Bounds on the lowest ²B₂ and ⁴B₂ levels of Li₂H₂⁵⁺ (T shape, R = 1.25 bohr)

Three electrons move in the continuum around fixed nuclei: Li(1), Li(2) and H(2) are each a distance R from H(1), with Li(1) and Li(2) opposite and H(2) at right angles to them, where R = 1.25. In atomic units Ĥ = h₁ + h₂ + h₃ + 1/r₁₂ + 1/r₁₃ + 1/r₂₃, with h = −∇²/2 − 1/r_H(1) − 3/r_Li(1) − 3/r_Li(2) − 1/r_H(2). Energies omit the nuclear repulsion, 1/1.25 + 2·3/1.25 + 2·3/1.768 + 9/2.5 ≈ 12.594. The point group is C2v, with H(1) at (0, 0, −0.16), Li(1) at (0, 1.25, −0.16), Li(2) at (0, −1.25, −0.16) and H(2) at (0, 0, 1.09). In each of the sectors ²B₂ (transforming like y) and ⁴B₂, the levels are E₀ ≤ E₁ ≤ …, with each multiplet counted once. Enclose E₀.

Bounds are rounded outwards (lower ones and ρ down, upper ones up). Percentage gaps come from the printed numbers.

The simplest bound unites the centres. With the hydrogen-like g_A = −∇²/2 − 8/r_A, h = (1/8)g_H(1) + (3/8)g_Li(1) + (3/8)g_Li(2) + (1/8)g_H(2), so dropping the repulsion and filling each g's shells gives at least −72 for doublets (1s² 2s) and −48 for quartets (1s 2s 2p). The states of h below −1.51 are counted by the eigenvalues above 1 of its Birman–Schwinger kernel. Expanding that in 2024 Sturmians, with a bound on the rest, shows that eigenvalue number 29 is at most 0.983, so there are only 28: 11×a₁ + 8×b₂ + 6×b₁ + 3×a₂. Gaussian orbitals |i⟩ approximate those, and 2×a₁ + b₁ + 3×b₂ + a₂ more allow for correlation. Bounds on their residuals prove h ≥ Σ eᵢ|i⟩⟨i| − 1.51(1 − P), where P projects on all 35. These are the main ones used below, with their radius about the centre of charge, their mean inverse distance from each kind of centre (which shows where they sit) and their e:

orbital | √⟨r²⟩ | ⟨1/r_H(1)⟩ | ⟨1/r_Li(1)⟩ | ⟨1/r_H(2)⟩ | e
1a₁ | 1.28 | 0.94 | 1.61 | 0.61 | −7.208
1b₂ | 1.33 | 0.83 | 1.72 | 0.58 | −7.074
2a₁ | 1.07 | 1.47 | 0.93 | 0.99 | −4.938
3a₁ | 1.40 | 0.97 | 0.66 | 1.00 | −4.023
1b₁ | 1.5 | 0.82 | 0.66 | 0.63 | −3.750
2b₂ | 1.7 | 0.65 | 0.69 | 0.69 | −3.211
4a₁ | 2.0 | 0.69 | 0.59 | 0.55 | −3.110
1a₂ | 1.8 | 0.64 | 0.68 | 0.52 | −3.094
5a₁ | 2.0 | 0.59 | 0.55 | 0.79 | −2.659

Without repulsion a configuration has its bare energy, the sum of its e. Bazley's projection restores part of the repulsion: by Cauchy–Schwarz, 1/r₁₂ is at least the operator that is (Q r₁₂ Q)⁻¹ on a set Q of orbital pairs and 0 elsewhere. One use of it is to split Ĥ into pairs, as half the sum of hᵢ + hⱼ + 2/rᵢⱼ. Each term is then above −13.421 (³B₂) as a triplet and −13.428 (¹A₁) as a singlet. That gives (3/4)(−13.421 − 13.428) ≥ −20.137 for doublets, which have on average 3/2 pairs of each kind, and (3/2)(−13.421) ≥ −20.132 for quartets, whose three pairs are all triplets. With the three projected repulsions kept together, a state with an electron outside P is only known to lie above the other two electrons' bound plus that electron's −1.51. That is a ceiling on the bounds, at −13.865 − 1.51 = −15.375 for doublets and −13.848 − 1.51 = −15.358 for quartets. With all pairs in Q, the sectors with the lowest bounds are:

sector | lowest configuration | bare | configurations | E₀ ≥
²B₂ | (1a₁)² 1b₂ | −7.208 − 7.208 − 7.074 = −21.490 | 3742 | −19.137
²A₁ | 1a₁ (1b₂)² | −7.208 − 7.074 − 7.074 = −21.356 | 3762 | −18.957
²B₁ | (1a₁)² 1b₁ | −7.208 − 7.208 − 3.750 = −18.166 | 3398 | −16.410
²A₂ | 1a₁ 1b₂ 1b₁ | −7.208 − 7.074 − 3.750 = −18.032 | 3378 | −16.357
⁴B₂ | 1a₁ 1b₂ 2a₁ | −7.208 − 7.074 − 4.938 = −19.220 | 1684 | −17.440
⁴A₂ | 1a₁ 1b₂ 1b₁ | −7.208 − 7.074 − 3.750 = −18.032 | 1621 | −16.410
⁴A₁ | 1a₁ 1b₂ 2b₂ | −7.208 − 7.074 − 3.211 = −17.493 | 1660 | −15.927
⁴B₁ | 1a₁ 1b₂ 1a₂ | −7.208 − 7.074 − 3.094 = −17.376 | 1580 | −15.818

The next bare energies in ²B₂ are 1a₁ 1b₂ 2a₁ at −19.220, 1a₁ 1b₂ 3a₁ at −18.305 and (1a₁)² 2b₂ at −17.627. The next bare energies in ⁴B₂ are 1a₁ 1b₂ 3a₁ at −18.305, 1a₁ 1b₂ 4a₁ at −17.392 and 1a₁ 1b₂ 5a₁ at −16.941. With Q limited to pairs of the lowest orbitals (25 s in all), the ceiling and the first two levels' bounds are:

orbitals | ²B₂ ceiling | E₀ ≥ | E₁ ≥ | ⁴B₂ ceiling | E₀ ≥ | E₁ ≥
2 | −15.392 | −19.334 | −18.805 | −15.376 | −18.805 | −17.890
3 | −15.385 | −19.291 | −17.881 | −15.367 | −17.881 | −17.556
4 | −15.384 | −19.287 | −17.409 | −15.365 | −17.556 | −16.966
6 | −15.383 | −19.282 | −17.387 | −15.365 | −17.545 | −16.966
9 | −15.380 | −19.258 | −17.355 | −15.361 | −17.510 | −16.721
13 | −15.379 | −19.233 | −17.293 | −15.361 | −17.479 | −16.706
28 | −15.378 | −19.217 | −17.269 | −15.360 | −17.464 | −16.685
31 | −15.377 | −19.201 | −17.262 | −15.360 | −17.461 | −16.677
35 | −15.375 | −19.137 | −17.218 | −15.358 | −17.440 | −16.667

For a normalized ψ of K symmetrized correlated Gaussians, λ = ⟨Ĥ⟩ is an upper bound and r = (Ĥ − λ)ψ is the residual. If λ < ρ ≤ E₁, then (Ĥ − E₀)(Ĥ − ρ) ≥ 0, which gives Temple's E₀ ≥ λ − ‖r‖²/(ρ − λ). Even with half its kinetic energy, h is certified to stay above −14. So with T the electrons' kinetic energy and any s > 0, Ĥ + c ≥ (T + s)/2 for c = 42 + s/2. Dividing the product by Ĥ + c discounts the residual's short wavelengths, and gives the weighted bound E₀ ≥ λ − μ(ρ + c)/(ρ − λ) for a certified μ ≥ 2⟨r|(T + s)⁻¹|r⟩. Both norms are rounded up far enough to cover the rounding of λ.

²B₂ has ρ = −17.218, s = 10 and c = 47:

K | λ | ‖r‖² | μ | Temple's bound | weighted bound | seconds
4 | −18.671 | 48.5 | 0.455 | −52.1 | −27.998 | 0.2
8 | −18.859 | 32.2 | 0.164 | −38.5 | −21.836 | 0.6
16 | −18.937 | 22.2 | 0.0583 | −31.9 | −19.948 | 1.5
32 | −18.964 | 13.1 | 0.0199 | −26.47 | −19.304 | 4.1
64 | −18.9720 | 7.56 | 0.00570 | −23.29 | −19.0688 | 15
128 | −18.9741 | 3.84 | 0.00125 | −21.17 | −18.9953 | 58
256 | −18.97462 | 1.72 | 0.000271 | −19.954 | −18.97922 | 230

In the last row ρ − λ = 1.75662, so the weighted bound subtracts 0.000271·29.782/1.75662 ≤ 0.00460.

⁴B₂ has ρ = −16.667, s = 10 and c = 47:

K | λ | ‖r‖² | μ | Temple's bound | weighted bound | seconds
4 | −17.209 | 31.4 | 0.206 | −75.2 | −28.738 | 0.3
8 | −17.300 | 22.8 | 0.0989 | −53.4 | −22.040 | 0.7
16 | −17.359 | 15.4 | 0.0437 | −39.7 | −19.275 | 1.4
32 | −17.379 | 9.78 | 0.0143 | −31.2 | −17.989 | 4.1
64 | −17.385 | 5.53 | 0.00329 | −25.09 | −17.524 | 17
128 | −17.3866 | 2.52 | 0.000745 | −20.89 | −17.4181 | 61
256 | −17.38690 | 1.22 | 0.000142 | −19.09 | −17.39289 | 250

In the last row ρ − λ = 0.71990, so the weighted bound subtracts 0.000142·30.333/0.71990 ≤ 0.00599.

Here are the lower bounds together. In brackets is each one's gap to the best upper bound, relative to the ionization energy (the ion's ground energy, from a separate trial function, less this level's upper bound: −13.846 + 18.974 = 5.128 for ²B₂) and the mean electron repulsion (1.771 for ⁴B₂).

method | ²B₂ | ⁴B₂
united centres | −72 (1034%) | −48 (1729%)
bare | −21.490 (49%) | −19.220 (104%)
pairs | −20.137 (23%) | −20.132 (155%)
Bazley, 35 orbitals | −19.137 (3.2%) | −17.440 (3.0%)
Temple | −19.954 (19%) | −19.09 (96%)
weighted | −18.97922 (0.090%) | −17.39289 (0.34%)
E₀ ∈ | [−18.97922, −18.97462] | [−17.39289, −17.38690]

⁴B₂ − ²B₂ is in [1.58173, 1.59232], and the first row whose bound on ⁴B₂ proves that order is "Bazley, 35 orbitals". Adding at least 12.594 for the centres puts ²B₂ above −6.386, at least 5.336 above separated ground-state Li⁺ + Li²⁺ + H⁺ + H⁺ (at most −(3 − 5/16)² − 9/2 ≤ −11.722, by a screened 1s² trial function). Adding at least 12.594 for the centres puts ⁴B₂ above −4.799, at least 4.701 above separated ground-state Li²⁺ + Li²⁺ + H + H⁺ (−9/2 − 9/2 − 1/2 = −9.5). The lowest doublet is ²B₂, as the same methods give ²A₁ ≥ −18.957, ²B₁ ≥ −16.410 and ²A₂ ≥ −16.357. The lowest quartet is ⁴B₂, as the same methods give ⁴A₂ ≥ −16.410, ⁴A₁ ≥ −15.927 and ⁴B₁ ≥ −15.818. The last trial functions have these means, which are not bounds (Σ runs over the electrons or their pairs, and equivalent centres are averaged):

state | kinetic energy | r₁₂ | Σ1/rᵢⱼ | Σ1/r_H(1) | Σ1/r_Li(1) | Σ1/r_H(2)
²B₂ | 11.122 | 1.90 | 2.338 | 2.739 | 4.643 | 1.837
⁴B₂ | 11.320 | 1.96 | 1.771 | 3.051 | 4.195 | 2.258